Ground state of 3 logarithmic charges on the interval (−1, 2) beside 3 fixed charges

3 classical unit charges move on the interval (−1, 2), with the pair energy −ln|x − x′|. Each also has the energy U(x) = −2 ln|x + 1| − 5 ln|x| − ln|x − 2|, from a charge 2 fixed at −1, a charge 5 fixed at 0 and a charge 1 fixed at 2. Find the lowest energy E₀, and how many charges lie on each side of 0.

Bounds, including the cost of any other n, are rounded outwards (lower ones down, upper ones up). Gaps come from the printed bounds.

With the order fixed, and the number n of charges left of 0, every term is convex, so the energy lies above its tangent plane and a stationary point is that sector's minimum. Following Stieltjes, let y = Π(x − x_i). The force on x_i from the other mobile charges is y″/(2y′), and must equal U′ = −2/(x + 1) − 5/x − 1/(x − 2). So (x³ − x² − 2x)y″ + (16x² − 16x − 20)y′ vanishes at all 3 zeros of y, and is a multiple of y. The leading power fixes the factor as 54x + λ, with λ still free.

Moving 54xy to the left leaves a tridiagonal eigenvalue problem for λ:
1 ↦ −54x
x ↦ −38x² − 16x − 20
x² ↦ −20x³ − 34x² − 44x
x³ ↦ −54x³ − 72x²
The leading minors of λ minus this matrix, by the three-term recursion, are
λ
λ² + 16λ − 1080
λ³ + 50λ² − 2208λ − 36720
λ⁴ + 104λ³ − 948λ² − 178992λ − 427680

The last has 4 real roots. Each gives a y with a different n, as isolating its zeros in interval arithmetic shows, so every sector is covered. Σx and E use the unrounded zeros.
λ | Σx | zeros | n | E, at least
−94.493 | −2.025 | −0.862, −0.69, −0.473 | 3 | 15.2113
−46.852 | 0.357 | −0.821, −0.592, 1.77 | 2 | 3.0911
−2.429 | 2.579 | −0.747, 1.479, 1.847 | 1 | −3.9607
39.774 | 4.689 | 1.195, 1.612, 1.882 | 0 | −6.189203
Each sector attains its E, so −6.189203 ≤ E₀ ≤ −6.189202, with n = 0. Any other n costs at least 2.2 more. For n = 0, y ≈ x³ − 4.689x² + 7.208x − 3.624.

Cluster bounds, for comparison. Averaging over all subsets of m charges, E is 6/(m(m − 1)) times the mean energy of a subset in the weaker field tU, with t = (m − 1)/2. The same equation gives a subset's minimum. The last column is the gap per pair, relative to the unit coupling.
m | t | best positions | minimum | factor | lower bound | gap
2 | 1/2 | 1.272, 1.854 | −2.35214 | 3 | −7.057 | 29%